Dicke model of 50 + 1 qubits with a direct dipole coupling

Qubits with Pauli matrices X, Y, Z form groups of N = 50 and 1, and Σₛ sums over group s. They couple to an untruncated mode through q = a + a† and yₛ = ΣₛXᵢ/√Nₛ. In units of a's quantum,
H = a†a + 0.125Σ₁Zᵢ + 0.75Σ₂Zᵢ + 0.6qy₁ + 0.4qy₂ + 0.1y₁y₂.
Enclose the ground energy E over all spin sectors, and ⟨q²⟩.

Bounds are rounded outwards (lower ones down, upper ones up), and product states' energies are rounded up. Gaps come from the printed numbers.

With |A|² = A†A, a†a = |a − a†|²/4 + q²/4 − 1/2, so the commuting coordinates x = (q, y₁, y₂) have the potential xᵀKx/4, with K = [1, 1.2, 0.8; 1.2, 0, 0.2; 0.8, 0.2, 0]. The qubits' splittings are Δ = 0.25, 1.5. If each group were an oscillator (Holstein–Primakoff), the squared frequencies would be the eigenvalues of diag(1, 0.25, 1.5)(K + diag(0, 0.25, 1.5)), so z³ − 3.3125z² + 1.118125z + 0.600375 = 0 and z ≈ −0.282, 0.749, 2.85. A negative root means that ⟨X⟩ = 0 is unstable at large N, so there is no estimate. A product state with ⟨X⟩ = 0.987, 0.969, and each mode in its best Gaussian state, gives E ≤ −21.44493. Ritz's method on 992 permutation-symmetric states about it gives E ≤ −21.45015, a gain of C ≈ 0.00522.

From below, subtract |A|²/4 for one operator A on each mode and each qubit, as if the ground state were a Gaussian in x.
For a: A = (a − a†) + 0.9947q + 1.2235y₁ + 0.5796y₂. Its commutator leaves (0.9947 − 1)/2 = −0.00265.
For a qubit of group 1: A = −icY + 1.2431(X − y₁/√50) + (0.0421q + 0.0621y₁ − 0.0449y₂)/√50. Its own X has the weight 1.2431 + (0.0621 − 1.2431)/50 = 1.21948, so c = 0.25/1.21948 ≈ 0.2050054 makes the commutator supply 0.125Z. In the sum over the group, Σ(X − y/√N)² = N − y² and its cross terms cancel, so the group costs 50(c² + 1.2431²)/4 ≤ 19.84157.
For the single qubit: A = −icY + 0.0936q − 0.2103y₁ + 2.4071y₂, with c = 1.5/2.4071. Adding 2.4764²(y₂² − 1)/4 = 0 makes its cost (c² + 2.4764²)/4 ≤ 1.63023.
Let W's rows be the linear forms in x that end each A. What is left of K is
K + diag(0, 1.2431², 2.4764²) − WᵀW = [0.00003854, 0.00005422, 0.00005761; 0.00005422, 0.00026286, −0.00013918; 0.00005761, −0.00013918, 0.00047438].
That is positive semidefinite, with the nonzero pivots 3.9e-5, 1.9e-4, 1.3e-4, so E ≥ −0.00265 − 19.84157 − 1.63023 = −21.47445.

With more digits, and with parts of W left out:
restriction | lower bound | gap/C | time
no x in the mode's A (adiabatic) | −21.946 | 95 | 10 ms
W diagonal | −22.620 | 224 | 10 ms
no q in the qubits' A | −21.477 | 5.1 | 10 ms
no y in the mode's A | −21.943 | 94 | 9 ms
no restriction | −21.47277 | 4.3 | 9 ms

Re-optimized squares give H + 0.01q² ≥ −20.66021 and H − 0.01q² ≥ −22.35473. Subtracting E ≤ −21.45015 and dividing shows 78.994 ≤ ⟨q²⟩ ≤ 90.458 in the ground state, where a's vacuum has 1.

With one thing changed, and C taken afresh in each row:
change | product state's ⟨X⟩ | its energy | oscillator estimate | E | gap/C
mode–qubit couplings × 0.25 | 0, 0 | −7.000000 | −7.028451 | [−7.028297, −7.028240] | 0.0020
× 0.5 | 0.722, 0.15 | −7.427 | unstable | [−7.524, −7.483] | 0.73
× 0.75 | 0.956, 0.867 | −12.524 | unstable | [−12.575, −12.540] | 2.2
× 1.5 | 0.997, 0.995 | −48.0467 | unstable | [−48.0609, −48.0496] | 3.9
× 2 | 0.999, 0.999 | −85.6513 | unstable | [−85.6607, −85.6541] | 2.4
each N × 4 | 0.987, 0.969 | −85.7797 | unstable | [−85.8071, −85.7849] | 4.3
each N × 20 | 0.987, 0.969 | −428.8986 | unstable | [−428.9265, −428.9042] | 4.0